Power iteration with two-sided bounds for the quantum Fredrickson–Andersen model on two triangles that share a side

The bonds ⟨ij⟩ are 1–2, 1–3, 2–3, 2–4, 3–4. Each site is 0 or 1 (excited, at energy δ), and at least one is excited. A site flips with amplitude −g times its number of excited neighbours. Enclose the lowest eigenvalue E₀ for
  (a) g = 2; δ = 1
  (b) g = 3; δ = 4
  (c) g = 2 on sites 1, 4 and 1 elsewhere; δ = 2 on sites 1, 4 and 4 elsewhere

Bounds are rounded outwards (lower ones down, upper ones up). Percentages come from the rounded numbers as printed.

(a) No off-diagonal element is positive, so by Perron–Frobenius some ground state is nonnegative and has every symmetry. Up to the site permutations (1 4) and (2 3), the amplitudes (with their weights) are ψ₁ on 1000 (2), ψ₂ on 0100 (2), ψ₃ on 1100 (4), ψ₄ on 1001 (1), ψ₅ on 0110 (1), ψ₆ on 1110 (2), ψ₇ on 1101 (2), ψ₈ on 1111 (1). The weight w counts the configurations that share an amplitude. H is symmetric for the squared norm Σ wψ², and ⟨H⟩ = Σ wψ(Hψ)/Σ wψ². On the amplitudes, H acts as
  (Hψ)₁ = ψ₁ − 4ψ₃
  (Hψ)₂ = ψ₂ − 4ψ₃ − 2ψ₅
  (Hψ)₃ = −2ψ₁ − 2ψ₂ + 2ψ₃ − 4ψ₆ − 2ψ₇
  (Hψ)₄ = 2ψ₄ − 8ψ₇
  (Hψ)₅ = −4ψ₂ + 2ψ₅ − 8ψ₆
  (Hψ)₆ = −8ψ₃ − 4ψ₅ + 3ψ₆ − 4ψ₈
  (Hψ)₇ = −4ψ₃ − 4ψ₄ + 3ψ₇ − 6ψ₈
  (Hψ)₈ = −8ψ₆ − 12ψ₇ + 4ψ₈

For any positive ψ, E₀ lies between the least and the greatest ratio Hψ/ψ (Collatz–Wielandt), taken entry by entry. A well-chosen constant minus H amplifies the ground state, at least for the first few steps. Apply 6 − H repeatedly, removing common factors. Each row gives valid bounds, rounded outwards, with the first entry that sets each, and the best are kept:
ψ | Hψ | least ratio | greatest ratio
(1, 1, 1, 1, 1, 1, 1, 1) | (−3, −5, −8, −6, −10, −13, −11, −16) | −16.0000 (ψ₈) | −3.0000 (ψ₁)
(9, 11, 14, 12, 16, 19, 17, 22) | (−47, −77, −122, −112, −164, −207, −185, −268) | −12.1819 (ψ₈) | −5.2222 (ψ₁)
(101, 143, 206, 184, 260, 321, 287, 400) | (−723, −1201, −1934, −1928, −2620, −3325, −3099, −4412) | −11.0300 (ψ₈) | −7.1584 (ψ₁)
The last ψ has ⟨H⟩ = −8797376/863320 ≤ −10.1901.

Hence −11.03 ≤ E₀ ≤ −10.1901, a gap of 7.5% of the trial energy's depth below the best unsymmetrized configuration (at 1). Numerically (uncertified) E₀ ≈ −10.2864, so the lower bound has 89% of the slack.

(b) Now
  (Hψ)₁ = 4ψ₁ − 6ψ₃
  (Hψ)₂ = 4ψ₂ − 6ψ₃ − 3ψ₅
  (Hψ)₃ = −3ψ₁ − 3ψ₂ + 8ψ₃ − 6ψ₆ − 3ψ₇
  (Hψ)₄ = 8ψ₄ − 12ψ₇
  (Hψ)₅ = −6ψ₂ + 8ψ₅ − 12ψ₆
  (Hψ)₆ = −12ψ₃ − 6ψ₅ + 12ψ₆ − 6ψ₈
  (Hψ)₇ = −6ψ₃ − 6ψ₄ + 12ψ₇ − 9ψ₈
  (Hψ)₈ = −12ψ₆ − 18ψ₇ + 16ψ₈

Apply 14 − H repeatedly:
ψ | Hψ | least ratio | greatest ratio
(1, 1, 1, 1, 1, 1, 1, 1) | (−2, −5, −7, −4, −10, −12, −9, −14) | −14.0000 (ψ₈) | −2.0000 (ψ₁)
(16, 19, 21, 18, 24, 26, 23, 28) | (−62, −122, −162, −132, −234, −252, −210, −278) | −9.9286 (ψ₈) | −3.8750 (ψ₁)
(143, 194, 228, 192, 285, 308, 266, 335) | (−796, −1447, −1833, −1656, −2580, −2760, −2343, −3124) | −9.3254 (ψ₈) | −5.5664 (ψ₁)
The last ψ has ⟨H⟩ = −7507216/885660 ≤ −8.4764.

Hence −9.3254 ≤ E₀ ≤ −8.4764, a gap of 6.8% of the trial energy's depth below the best unsymmetrized configuration (at 4). Numerically E₀ ≈ −8.5446, so the lower bound has 92% of the slack.

(c) Now
  (Hψ)₁ = 2ψ₁ − 2ψ₃
  (Hψ)₂ = 4ψ₂ − 4ψ₃ − ψ₅
  (Hψ)₃ = −ψ₁ − 2ψ₂ + 6ψ₃ − 2ψ₆ − 2ψ₇
  (Hψ)₄ = 4ψ₄ − 4ψ₇
  (Hψ)₅ = −2ψ₂ + 8ψ₅ − 8ψ₆
  (Hψ)₆ = −4ψ₃ − 4ψ₅ + 10ψ₆ − 4ψ₈
  (Hψ)₇ = −4ψ₃ − 2ψ₄ + 8ψ₇ − 3ψ₈
  (Hψ)₈ = −8ψ₆ − 6ψ₇ + 12ψ₈

Apply 6 − H repeatedly:
ψ | Hψ | least ratio | greatest ratio
(1, 1, 1, 1, 1, 1, 1, 1) | (0, −1, −1, 0, −2, −2, −1, −2) | −2.0000 (ψ₅) | 0.0000 (ψ₁)
(6, 7, 7, 6, 8, 8, 7, 8) | (−2, −8, −8, −4, −14, −12, −8, −10) | −1.7500 (ψ₅) | −0.3333 (ψ₁)
(19, 25, 25, 20, 31, 30, 25, 29) | (−12, −31, −29, −20, −42, −40, −27, −42) | −1.4483 (ψ₈) | −0.6315 (ψ₁)
(126, 181, 179, 140, 228, 220, 177, 216) | (−106, −220, −208, −148, −298, −292, −228, −230) | −1.3273 (ψ₆) | −0.8412 (ψ₁)
(431, 653, 641, 494, 833, 806, 645, 763) | (−420, −785, −793, −604, −1090, −888, −681, −1162) | −1.5230 (ψ₈) | −0.9744 (ψ₁)
The last ψ has ⟨H⟩ = −7823400/6519280 ≤ −1.2000.

Hence −1.3273 ≤ E₀ ≤ −1.2000, a gap of 4.0% of the trial energy's depth below the best unsymmetrized configuration (at 2). Numerically E₀ ≈ −1.2019, so the lower bound has 99% of the slack.